A two-dimensional donor with Rashba coupling

In effective atomic units, H = ½p² + 3(σ_xp_y − σ_yp_x) − 1/r, with Pauli matrices σ. Enclose E, the lowest level with J_z = L_z + σ_z/2 = 1/2, in the 2D continuum.

Bounds are rounded outwards (lower ones down, upper ones up), and each ε up to which W ≥ 0 is proved is rounded down. Gaps and percentages come from the printed numbers.

Without the attraction, H₀ has the lowest band ½p² − √((3p_y)² + (3p_x)²). Its minimum is at |p| = 3, where the energy is E₀ = −3²/2 = −4.5.

Absorbing the coupling into a matrix gauge field costs at most (9 + 9)/2, so the diamagnetic inequality gives E ≥ −2 − 9 = −11. Giving 0.195p² to the attraction puts its lowest level in this sector, n = 1/2, at −2/0.39. Then the band of H₀ − 0.195p² starts at −3²/1.22 = −450/61. Together, E ≥ −12.506. From above, the trial function e^(−λr) with n, m, spin = 1/2, 0, ↑ has ⟨H⟩ = 0.5λ² − 2λ, and λ = 2 gives E ≤ −2.

To prove E ≥ ε, show that H − ε has no negative eigenvalue. For a share t of the kinetic energy, write H − ε = [t(p² + λ²)/2 − 1/r] + W. The bracket is diagonal in the Sturmians, which are Coulomb functions with the common exponent λ and ⟨1/r⟩ = 1. Its entries are tλn − 1, with n = radial nodes + |m| + ½, so only the first few are negative. If W ≥ 0, then W ≥ WP(PWP)⁻¹PW for any projector P (Aronszajn), and with P on a few Sturmians that leaves a finite matrix. For one function φ, with w = ⟨s, Wφ⟩ on each Sturmian s, the determinant changes sign, so that one negative eigenvalue is lifted, if ⟨φ, Wφ⟩ + Σw²/(tλn − 1) < 0. Sturmians left out of a table have w = 0.

Take t = 0.29, λ = 4.5 and ε = −9.3. Then the band of H₀ − 0.145p² starts at −3²/1.42 = −450/71. That is at least ε + tλ²/2 = −6.36375, so W ≥ 0. For the single Sturmian φ with n, m, spin = 1/2, 0, ↑,
  Wφ = [1.5975/r − 0.825 + 3(σ_xp_y − σ_yp_x)]φ.
The table has each operator's element between s and φ at λ = 1. By scaling, w is their sum with the weights −0.825/4.5 ≈ −0.18333 and 3, plus 1.5975 for s = φ.
s (n, m, spin) | overlap | σ_xp_y − σ_yp_x | w | tλn − 1 | w²/(tλn − 1)
1/2, 0, ↑ | 1/2 | 0 | 1.506 | −0.3475 | −6.527
3/2, 0, ↑ | −1/2 | 0 | 0.09167 | 0.9575 | 0.0088
3/2, 1, ↓ | 0 | √2/2 | 2.121 | 0.9575 | 4.698
The last column and ⟨φ, Wφ⟩ = 1.506 add up to −0.31 < 0. That lifts the bracket's only negative entry, so E ≥ −9.3.

A mixture φ = Σ c·s does better, at t = 0.26, λ = 4 and ε = −8.33. Then the band of H₀ − 0.13p² starts at −3²/1.48 = −225/37. That covers ε + tλ²/2 = −6.25. With ⟨X⟩ for ⟨s, Xφ⟩ at λ = 4,
  w = ⟨s, Wφ⟩ = 2.96·n·c + 0.33⟨1⟩ + 3⟨σ_xp_y − σ_yp_x⟩.
s (n, m, spin) | c | ⟨1⟩ | ⟨σ_xp_y − σ_yp_x⟩ | w | tλn − 1 | w²/(tλn − 1)
1/2, 0, ↑ | 15 | 1.875 | −4.243 | 10.09 | −0.48 | −212.1
3/2, 0, ↑ | 0 | −1.625 | 0 | −0.5363 | 0.56 | 0.51
3/2, 1, ↓ | −6 | −2.25000 | 11.3137 | 6.559 | 0.56 | 76.82
5/2, 0, ↑ | −1 | −0.62500 | 4.2426 | 5.122 | 1.6 | 16.40
5/2, 1, ↓ | 0 | 1.299 | 0 | 0.4287 | 1.6 | 0.11
7/2, 0, ↑ | 0 | 0.3750 | 0 | 0.1238 | 2.64 | 0.0058
7/2, 1, ↓ | 0 | 0 | −1.732 | −5.196 | 2.64 | 10.23
Here Σ cw = 106.9 and the last column sums to −108.0. Their total is negative, so E ≥ −8.33.

Now P takes all Sturmians with n ≤ N. The upper bound is Rayleigh–Ritz's in the same shells, with its own λ, and both are checked in interval arithmetic.
N | functions | λ | t | lower | upper | gap/binding | seconds, given λ
1/2 | 1 | 4.5 | 0.29 | −9.3 | −2.0 | 2.0 | 0.007
3/2 | 3 | 4 | 0.28 | −8.50 | −7.49 | 0.27 | 0.007
5/2 | 5 | 4 | 0.266 | −8.266 | −8.00 | 0.072 | 0.009
9/2 | 9 | 4 | 0.26 | −8.1918 | −8.1779 | 0.0038 | 0.007
13/2 | 13 | 4 | 0.26 | −8.18739 | −8.18672 | 1.8e-4 | 0.007
19/2 | 19 | 4 | 0.26 | −8.1871707 | −8.1871644 | 1.7e-6 | 0.008
27/2 | 27 | 4 | 0.26 | −8.187168487 | −8.187168474 | 3.5e-9 | 0.008
The binding energy obeys 3.687168474 ≤ E₀ − E ≤ 3.687168487, and relative gaps use its lower end. The earlier lower bounds fall short of the best upper one by 76% (diamagnetic inequality), 117% (shared kinetic energy), 30% (one-function projection) and 3.9% (mixture).

Perturbation theory from −2 adds −9 (|m| = 1) at second order. Its total, −11.00, is below the best lower bound by 76% of the binding energy.

At N = 13/2 and λ = 4, a small t leaves more Sturmians with tλn < 1, and a large t makes W ≥ 0 fail sooner:
t | 1/(tλ) | W ≥ 0 is proved up to ε = | lower
0.03 | 8.33 | −4.880 | none found
0.07 | 3.57 | −5.399 | −8.1928
0.1 | 2.50 | −5.800 | −8.1899
0.26 | 0.962 | −8.162 | −8.18739
0.52 | 0.481 | −13.535 | −13.54

The best Ritz function's moments (uncertified), with the first trial's in brackets, are ⟨1/r⟩ ≈ 5.49 (4.00), ⟨r⟩ ≈ 0.338 (0.500), ⟨σ_xp_y − σ_yp_x⟩ ≈ −3.63 (0) and ⟨σ_z⟩ ≈ 0.209 (1.00). The weights of abs(m) = 0 and 1 are 0.6045 and 0.3955.

Varying a factor on the coupling:
factor | E₀ | binding at least | at most
0.3 | −0.405 | 2.3226 | 2.3227
0.7 | −2.205 | 3.1054 | 3.1055
1 | −4.5 | 3.6871 | 3.6872
1.4 | −8.82 | 4.4062 | 4.4065

The sector's lowest level of H + g(σ_xp_y − σ_yp_x) is concave in g, and its slope is the mean ⟨σ_xp_y − σ_yp_x⟩. So the chords between lower bounds at ±g and E ≤ −8.187168474 enclose that mean.
g | lower at g | lower at −g | mean ≥ | ≤
0.9 | −11.837700352 | −5.310492627 | −4.06 | −3.19
0.09 | −8.517460924 | −7.864602762 | −3.670 | −3.584
0.009 | −8.219850077 | −8.154564163 | −3.6313 | −3.6227